Lowest level of a polyomino of 13 squares with free, attractive and repulsive walls

· A B C · ·
· D E F G ·
H I J K L M

In the union of these 13 unit squares, a particle has the energy ∫|∇ψ|² + ∮αψ², so that ∂ψ/∂n + αψ = 0 on the boundary. Here α = 3 along the top of H and the right of G; α = −2 along the left of H, the bottom of HIJKLM and the right of C; and α = 0 (free, or Neumann) on every other wall. Bound the lowest eigenvalue λ, in the continuum, and decide its sign. Also bound s = ∫ψ² over the walls with α = −2, for the normalized ground state.

Bounds are rounded outwards (lower ones down, upper ones up). Gaps and the bounds on s come from the printed numbers.

A constant ψ gives λ ≤ (3×2 − 2×8)/13 = −10/13. Along a straight run of squares, the energy per unit probability is at least the lowest level of an interval with the same length and end coefficients.

direction | runs | length | α at the ends | level ≥
along x | ABC | 3 | −2, 0 | −4.0001
along x | DEFG | 4 | 0, 3 | 0.1314
along x | HIJKLM | 6 | −2, 0 | −4.0001
along y | ADI, BEJ, CFK | 3 | −2, 0 | −4.0001
along y | GL | 2 | −2, 0 | −4.0054
along y | H | 1 | −2, 3 | −3.9390
along y | M | 1 | −2, 0 | −4.2657

No square's two runs are cheaper than M's, so slicing gives λ ≥ −8.2658.

From above, try a piecewise bilinear ψ with these corner values:

· 0 0 0 0 · ·
· 0 0 0 0 0 ·
1 0 0 0 0 0 0
9 1 0 0 0 0 0

Summed over A to M, ∫|∇ψ|² = (0 + 0 + 0 + 0 + 0 + 0 + 0 + 292 + 4 + 0 + 0 + 0 + 0)/6 = 148/3 and ∫ψ² = (0 + 0 + 0 + 0 + 0 + 0 + 0 + 406 + 4 + 0 + 0 + 0 + 0)/36 = 205/18. The integral of ψ² is 61 where α = −2 and 1/3 where α = 3. So λ ≤ −258/41 ≤ −6.292.

Hersch's method gives each shared edge its own number p, and adds p∫ψ² over that edge to the energy on one side and −p∫ψ² on the other, which changes nothing in total. Each square then separates into intervals with these Robin coefficients at their ends (α at walls), and λ is at least the lowest square's level. The table gives each interval's two coefficients and its ground state, with rounded constants and coordinates measured within the square, and adds up the exact levels, each rounded down.

square | x ends: ground state | y ends: ground state | level ≥
A | (0, 0.626): cos(0.717x) | (−2.89, 0): cosh(2.91(1−y)) | 0.5147 − 8.4524 = −7.9377
B | (−0.626, 2.373): sin(0.406(1−x) + 0.17) | (−2.827, 0): cosh(2.85(1−y)) | 0.1645 − 8.1005 = −7.9360
C | (−2.373, −2): cosh(2.59(1−x) − 1.0) | (−0.891, 0): cosh(1.11(1−y)) | −6.7091 − 1.2294 = −7.9385
D | (0, 2.336): cos(1.12x) | (−3.032, 2.89): cosh(3.03(1−y) + 1.9) | 1.2605 − 9.1951 = −7.9346
E | (−2.336, 1.914): cosh(2.34(1−x) + 1.2) | (−1.608, 2.827): sinh(1.57(1−y) + 0.63) | −5.4773 − 2.4603 = −7.9376
F | (−1.914, 1.94): sinh(1.91(1−x) + 2.5) | (−2.042, 0.891): cosh(2.07(1−y) + 0.46) | −3.6612 − 4.2772 = −7.9384
G | (−1.94, 3): sinh(1.92(1−x) + 0.76) | (−1.994, 0): cosh(2.06(1−y)) | −3.6937 − 4.2431 = −7.9368
H | (−2, 1.999): cosh(2.00(1−x) + 4.1) | (−2, 3): sinh(1.98(1−y) + 0.80) | −4.0001 − 3.9390 = −7.9391
I | (−1.999, 1.976): cosh(2.00(1−x) + 2.6) | (−2, 3.032): sinh(1.98(1−y) + 0.78) | −3.9978 − 3.9374 = −7.9352
J | (−1.976, 1.985): sinh(1.98(1−x) + 3.0) | (−2, 1.608): cosh(2.01(1−y) + 1.1) | −3.9039 − 4.0321 = −7.9360
K | (−1.985, 1.981): cosh(1.99(1−x) + 3.4) | (−2, 2.042): sinh(2.00(1−y) + 2.3) | −3.9406 − 3.9969 = −7.9375
L | (−1.981, 1.835): cosh(1.98(1−x) + 1.6) | (−2, 1.994): cosh(2.00(1−y) + 3.2) | −3.9360 − 4.0005 = −7.9365
M | (−1.835, 0): cosh(1.92(1−x)) | (−2, 0): cosh(2.07(1−y)) | −3.6720 − 4.2657 = −7.9377

Hence λ ≥ −7.9391, set by H. Subdividing tightens this. Each row below uses the optimal p on its grid for the lower bound, and Rayleigh–Ritz with piecewise biquadratic functions for the upper one. The best trial state's kinetic energy is 8.19. Graded parts grow as 1:3:5:… from both ends.

parts per side | numbers p | functions | lower | upper | gap/kinetic energy | time
1 | 17 | 71 | −7.9390 | −7.8141 | 1.5% | 8 ms
2 equal | 86 | 245 | −7.9389 | −7.9285 | 0.13% | 20 ms
4 graded | 380 | 905 | −7.9388 | −7.9367 | 0.026% | 50 ms
8 graded | 1592 | 3473 | −7.93874 | −7.93858 | 0.0020% | 0.2 s
16 graded | 6512 | 13601 | −7.938732 | −7.938719 | 0.00016% | 0.9 s

The attraction pulls λ below zero, which the constant trial state is the first to prove.

If α = −2 is changed to β, the old ground state shows that the new level is at most −7.938719 + (β + 2)s.

β | lower | upper | hence
−3 | −18.000 | −17.999 | s ≤ 10.1
−2.2 | −9.6423 | −9.6421 | s ≤ 8.52
−1.8 | −6.3858 | −6.3856 | s ≥ 7.76
−1 | −1.6485 | −1.6483 | s ≥ 6.29

The best biquadratic trial state has s = 8.14, with 50.9% along the bottom of HIJKLM, 49.1% along the left of H and <0.1% along the right of C.